How much charge puts LiHe⁴⁺'s 4fφ level at −0.5?

An electron in ℝ³ has H = −½Δ − λ(3/r_A + 2/r_B) in atomic units, with A and B fixed 1.5 apart. 4fφ is the lowest level with axial angular momentum 3. We enclose the coupling λ at which its energy is −0.5.

Bounds are rounded outwards (lower ones down, upper ones up), and the denominator ⟨P·WP⟩ is rounded down. Gaps come from the printed bounds.

Put ξ = (r_A+r_B)/1.5, η = (r_B−r_A)/1.5 and ψ = (x+iy)³e^(−0.75ξ)P(ξ,η), with AB along z. Times 2r_Ar_B, the equation becomes LP = λWP, with W = 7.5ξ + 1.5η ≥ 6 and
LP = −(ξ²−1)(P_ξξ − 1.5P_ξ) − 8ξ(P_ξ − 0.75P) − (1−η²)(P_ηη − 0.5625P) + 8ηP_η.
L is symmetric for the weight [(ξ²−1)(1−η²)]³e^(−1.5ξ), under which ξ and η are independent, with ⟨ξ⟩ = 2147/435, ⟨ξ²⟩ = 35657/1305, ⟨ξ³⟩ = 73171/435, ⟨ξ⁴⟩ = 1490489/1305, ⟨η²⟩ = 1/9, ⟨η⁴⟩ = 1/33, ⟨η⁶⟩ = 5/429 and ⟨η⁸⟩ = 7/1287.

λ is the lowest eigenvalue of this problem, and Temple's bound needs a floor ρ under the second. The values of 1/λ are the eigenvalues of the attraction relative to −½Δ + 0.5. For one charge Z they are Z times 1/4 (once), 1/5, 1/6, …, from hydrogen's levels at m = 3. By Weyl's inequality, the sum's second is at most A's second plus B's first. So 1/λ₂ ≤ (3)(1/5) + (2)(1/4), and ρ = 10/11 will do. Adding the two top ones already gives λ ≥ 4/5.

L acts as
L(1) = 0.5625 + 6ξ − 0.5625η²,
L(η) = 8.5625η + 6ξη − 0.5625η³,
L(ξ) = −1.5 − 7.4375ξ + 7.5ξ² − 0.5625ξη²,
L(η²) = −2 + 18.5625η² + 6ξη² − 0.5625η⁴,
so P = 100 + ξ + 16η + 4η² has LP = 46.75 + 592.5625ξ + 137η + 7.5ξ² + 96ξη + 18η² + 23.4375ξη² − 9η³ − 2.25η⁴ and WP = 750ξ + 150η + 7.5ξ² + 121.5ξη + 24η² + 30ξη² + 6η³.
Then ⟨P·LP⟩/⟨P·WP⟩ ≈ 339386.24/417527.97, the mean, is between 0.812846 and 0.812847, so λ ≤ 0.812847. The residual f = LP − 0.81WP is
46.75 − 14.9375ξ + 15.5η + 1.425ξ² − 2.415ξη − 1.44η² − 0.8625ξη² − 13.86η³ − 2.25η⁴.
Averaged over η, f² is about 2180.3 − 1405.0ξ + 359.25ξ² − 42.845ξ³ + 2.0306ξ⁴, and its exact coefficients give ⟨f²⟩ ≤ 175. The variance is at most ⟨f²/W⟩/⟨P·WP⟩, and W ≥ 6 puts that under 175/(6×417527.97) ≤ 6.99×10⁻⁵. Temple's bound, mean − variance/(ρ − mean), is λ ≥ 0.812846 − 6.99×10⁻⁵/(10/11 − 0.812847) ≥ 0.81211.

Goerisch's device recovers what W ≥ 6 wastes: for any polynomial w, ⟨f²/W⟩ ≤ 2⟨fw⟩ − ⟨Ww²⟩ + ⟨(f−Ww)²⟩/6. From 29.2 at w = 0, the best w of degrees (0,1) in ξ and η gives 11.5 (λ ≥ 0.812559), (1,2) gives 10.9 (λ ≥ 0.812574), (1,4) gives 10.8 (λ ≥ 0.812577), (2,6) gives 6.51 (λ ≥ 0.812683) and (4,8) gives 5.27 (λ ≥ 0.812714).

At w = 0, dropping any term but the 100 from 100 + ξ + 16η + 4η² leaves [0.8047, 0.8135] without 16η, [0.8115, 0.8130] without ξ and [0.8116, 0.8129] without 4η².

Lehmann's method maximizes Temple's bound over all P of given degrees in ξ and η, still with ρ = 10/11. The small w has the same degrees as P, and the large w, which the gap refers to, one more in ξ and two more in η. Each row raises whichever degree turns out to help more.
degrees | λ ≥ (small w) | λ ≥ (large w) | λ ≤ | gap/λ | time
(0,0) | 0.8042 | 0.8114 | 0.8136 | 0.27% | 1 ms
(0,1) | 0.81134 | 0.81245 | 0.81295 | 0.062% | 2 ms
(1,1) | 0.81225 | 0.81270 | 0.81286 | 0.020% | 4 ms
(1,2) | 0.812671 | 0.812774 | 0.812845 | 0.0087% | 7 ms
(2,2) | 0.812798 | 0.812820 | 0.812839 | 0.0023% | 20 ms
(3,2) | 0.8128244 | 0.8128318 | 0.8128372 | 0.00066% | 30 ms
(4,2) | 0.8128311 | 0.8128349 | 0.8128371 | 0.00027% | 40 ms
(5,2) | 0.8128330 | 0.8128358 | 0.8128370 | 0.00015% | 70 ms
(5,3) | 0.81283589 | 0.81283636 | 0.81283692 | 6.9×10⁻⁵% | 0.1 s

By scaling, charges 3 and 2 at the distance 1.5λ have the energy (−0.5)/λ². By the virial theorem, distance times energy falls as they part, so LiHe⁴⁺ at 1.5 has 4fφ below (−0.5)/0.812837 ≤ −0.6151.